Rydberg blockade on an 8-site fragment of the face-centred cubic lattice, at detuning Δ = −1

Among 8 atoms, the blockaded pairs are 1–3, 1–5, 1–7, 2–4, 2–6, 3–5, 3–7, 3–8, 4–6, 4–8, 5–7, 5–8, 6–8. No such pair may be doubly excited. In units of half the Rabi frequency, H = −Σ σˣᵢ − Δk on the allowed configurations, where k counts excited atoms and Δ = −1. Bound the lowest energy E₀.

Bounds, including those on Hψ/ψ, ⟨k⟩ and the cliques' levels, are rounded outwards (lower ones down, upper ones up). Widths come from the printed bounds.

Keeping the blockade only inside the cliques {1,3,5,7}, {2,4,6}, {8} enlarges the space, which can only lower the energy. Each clique is then a superatom whose drive grows as √size, with lowest level −(−1 + √(1 + 4×4))/2 > −1.562, −(−1 + √(1 + 4×3))/2 > −1.303 and −(−1 + √(1 + 4×1))/2 > −0.619, so E₀ ≥ −1.562 − 1.303 − 0.619 = −3.484.

Off-diagonal elements are ≤ 0, so E₀ ≥ min Hψ/ψ for any ψ > 0 (Barta). The N(k) configurations with k excitations leave at most F(k) atoms free to be excited. Take ψ = 0.45ᵏ. Then Hψ/ψ (last column) is lowest for an excited set that leaves the most free:
k | N | such a set | its free atoms | F | −k/0.45 + k − 0.45F ≥
0 | 1 | {} | {1…8} | 8 | −3.6
1 | 8 | {2} | {1,3,5,7,8} | 5 | −3.48
2 | 15 | {2,8} | {1,7} | 2 | −3.35
3 | 2 | {1,2,8} | {} | 0 | −3.67
So this ψ gives E₀ ≥ −3.67. From above, ψ = 0.4ᵏ weights the rows by N×0.16ᵏ ≈ 1, 1.28, 0.384, 0.00819. The unrounded weights give ⟨k⟩ ≥ 0.775, so E₀ ≤ −(−1 + 2/0.4)⟨k⟩ ≤ −3.10.

Now let ψ be any function of k. Barta gives E₀ ≥ −3.49 if every ratio r(k) = ψ(k+1)/ψ(k) has F(k)r(k) ≤ 3.49 + k − k/r(k−1). Rounding each down:
  r(0) = 3.49/8 → 0.436
  r(1) = (3.49 + 1 − 1/0.436)/5 → 0.439
  r(2) = (3.49 + 2 − 2/0.439)/2 → 0.467
and finally 3.49 + 3 − 3/0.467 ≈ 0.066 ≥ 0. This is a tridiagonal eigenproblem with squared off-diagonals (k+1)F(k) = 8, 10, 6. Rayleigh's upper bound replaces F(k) by its mean (k+1)N(k+1)/N(k), giving 8, 2²×15/8 ≈ 7.50, 3²×2/15 ≈ 1.20.

Or each excited atom brings its own factor:
atoms | neighbours | factor | true occupation ≈
2 | 2: {4,6} | 0.53 | 0.15
1, 7 | 1: {3,5,7} | 0.39 | 0.11
4, 6 | 4: {2,6,8} | 0.37 | 0.09
3, 5 | 3: {1,5,7,8} | 0.38 | 0.07
8 | 8: {3,4,5,6} | 0.53 | 0.10
Of the 26 configurations, none is worse than the first of these three:
  {1} excited, {2,4,6,8} free: 1 − 1/0.39 − 2×0.53 − 2×0.37 ≥ −3.365
  none excited, all free: −2×0.39 − 2×0.53 − 2×0.38 − 2×0.37 ≥ −3.340
  {1,2,8} excited, none free: 3 − 1/0.39 − 2/0.53 ≥ −3.338
So E₀ ≥ −3.365, against −3.67 with one factor.

Barta's and Rayleigh's bounds, each optimized separately, with parameters counted after symmetry and widths relative to the 3.1186 that driving provably gains:
  ψ(k), from the two tridiagonal eigenvalues (3 parameters): [−3.4867, −3.1047], 12%
  a factor per excited atom (5 parameters): [−3.3389, −3.1153], 7.2%
  × a function of k (7 parameters): [−3.1848, −3.1166], 2.2%
  × a factor per free atom (10 parameters): [−3.1243, −3.1186], 0.18%
  eigenvector (all 26 configurations): [−3.1187, −3.1186]

Elsewhere ψ(k) gives [−1.73, −1.64] at Δ = −4, [−4.67, −4.01] at Δ = 0, [−8.38, −7.05] at Δ = 2 and [−60.30, −60.06] at Δ = 20. For large Δ the ends approach −3Δ − 6/Δ and −3Δ − 1.20/Δ.